The one-dimensional soft-Coulomb model of [Li–H–H]⁺

Four electrons on a continuous line repel by w(r) = 1/√(r² + 1), in atomic units. Fixed nuclei of charges 3, 1 and 1 at x = −1.5, 0 and 1.5 attract each with v(x) = −3/√((x + 1.5)² + 1) − 1/√(x² + 1) − 1/√((x − 1.5)² + 1). E is the lowest triplet. Nuclear repulsion is not included.

Bounds, including those on v, orbital energies and Onsager's cost, are rounded outwards (lower ones down, upper ones up). Gaps and the percentage recovered come from the printed numbers.

Cutting the line at ±13 with Neumann conditions can only lower E, and v ≥ −0.406 outside. With one, two, three or four electrons out there, their repulsion dropped and the rest bounded as below, the energy is at least −7.387 − 0.406 = −7.793, −5.895 − 2 × 0.406 = −6.707, −3.322 − 3 × 0.406 = −4.540 or −4 × 0.406 = −1.624. So a lower bound for |x| < 13 holds on the whole line, up to −7.793.

At the nuclei, v(−1.5) = −3 − 1/√3.25 − 1/√10 = −3.871, v(0) = −3/√3.25 − 1 − 1/√3.25 = −3.219 and v(1.5) = −3/√10 − 1/√3.25 − 1 = −2.503. Inside the cuts, orbitals 1 to 5 have energies of at least −3.322, −2.517, −1.911, −1.419, −1.056. Dropping w gives E ≥ −2 × 3.322 − 2.517 − 1.911 = −11.072.

Onsager: w is positive definite, so the four electrons with countercharges 1.7, 0.8 and 0.7 at −1.5, 0 and 1.5 have energy ≥ 0, self-terms included. In place of their repulsion, v becomes −1.3/√((x + 1.5)² + 1) − 0.2/√(x² + 1) − 0.3/√((x − 1.5)² + 1), at a cost of ½(4 + 1.7² + 0.8² + 0.7²)w(0) + 1.92w(1.5) + 1.19w(3) ≤ 5.452. The new levels inside the cuts give E ≥ −2 × 1.140 − 0.678 − 0.420 − 5.452 = −8.830, recovering 73% of w's effect (about 3.06).

A preliminary trial state gives E ≤ −8.01. Bazley's inequality w ≥ P[P(w + c)⁻¹P]⁻¹P − c holds for any projection P and shift c > 0. If P keeps the orbital products with energy under the cutoff −8.01 + 6c, all others stay at or above −8.01, and a finite matrix gives the bound. Projected singly, the pairs in the orbitals (1,1,2,3), even or odd under exchange, would trade means for harmonic means:
pair | number | ⟨w⟩ | 1/⟨1/(w + 0.1)⟩ − 0.1
(1,1) even | 1 | 0.773 | 0.722
(1,2) odd | 1.5 | 0.603 − 0.099 ≈ 0.504 | 0.463
(1,2) even | 0.5 | 0.603 + 0.099 ≈ 0.702 | 0.628
(1,3) odd | 1.5 | 0.508 − 0.041 ≈ 0.467 | 0.420
(1,3) even | 0.5 | 0.508 + 0.041 ≈ 0.549 | 0.449
(2,3) odd | 1 | 0.525 − 0.118 ≈ 0.407 | 0.345
First order is about −11.072 + 0.773 + 1.5 × 0.504 + 0.5 × 0.702 + 1.5 × 0.467 + 0.5 × 0.549 + 0.407 ≈ −7.810. The cutoff −7.41 keeps 181 triplets and gives −8.030. The best trial state's main configurations in the first eight orbitals have these uncertified weights.
orbitals | energy | in that matrix's lowest state | in the best trial state
(1,1,2,3) | −2 × 3.322 − 2.517 − 1.911 = −11.072 | 0.7687 | 0.7629
(1,1,2,5) | −2 × 3.322 − 2.517 − 1.056 = −10.217 | 0.1294 | 0.1318
(1,1,3,4) | −2 × 3.322 − 1.911 − 1.419 = −9.974 | 0.0581 | 0.0596
(1,1,2,4) | −2 × 3.322 − 2.517 − 1.419 = −10.580 | 0.0201 | 0.0197
(1,2,3,4) | −3.322 − 2.517 − 1.911 − 1.419 = −9.169 | 0.0052 | 0.0056
(1,1,3,5) | −2 × 3.322 − 1.911 − 1.056 = −9.611 | 0.0043 | 0.0046
(1,1,4,5) | −2 × 3.322 − 1.419 − 1.056 = −9.119 | 0.0039 | 0.0042
all others | – | 0.0103 | 0.0116

Rayleigh–Ritz with walls at ±13 gives upper bounds, and gaps are relative to w's effect, 3.06.
c | cutoff | Neumann states | lower | upper | gap | time
0.1 | −7.41 | 181 | −8.030 | −8.013 | 0.56% | 0.23 s
0.3 | −6.21 | 576 | −8.0207 | −8.0152 | 0.18% | 0.62 s
0.5 | −5.01 | 1526 | −8.0180 | −8.0156 | 0.078% | 3.1 s
So −8.0180 ≤ E ≤ −8.0156. The trial state has ⟨Σw⟩ ≈ 2.82 and largest natural occupations 1.992, 1.000, 0.996, 0.008, with 2.08, 0.95 and 0.97 electrons nearest to x = −1.5, 0 and 1.5.

Moving the three nuclei gives:
spacings | nuclear repulsion | that plus E
0.5, 0.5 | 4w(0.5) + 3w(1) = 5.6990 | [−3.3802, −3.3727]
1, 1 | 4w(1) + 3w(2) = 4.1701 | [−4.3721, −4.3656]
1.5, 1.5 | 4w(1.5) + 3w(3) = 3.16748 | [−4.8506, −4.8481]
2, 2 | 4w(2) + 3w(4) = 2.5165 | [−5.0800, −5.0718]
3, 3 | 4w(3) + 3w(6) = 1.7581 | [−5.2301, −5.2226]
The total falls at each step outwards.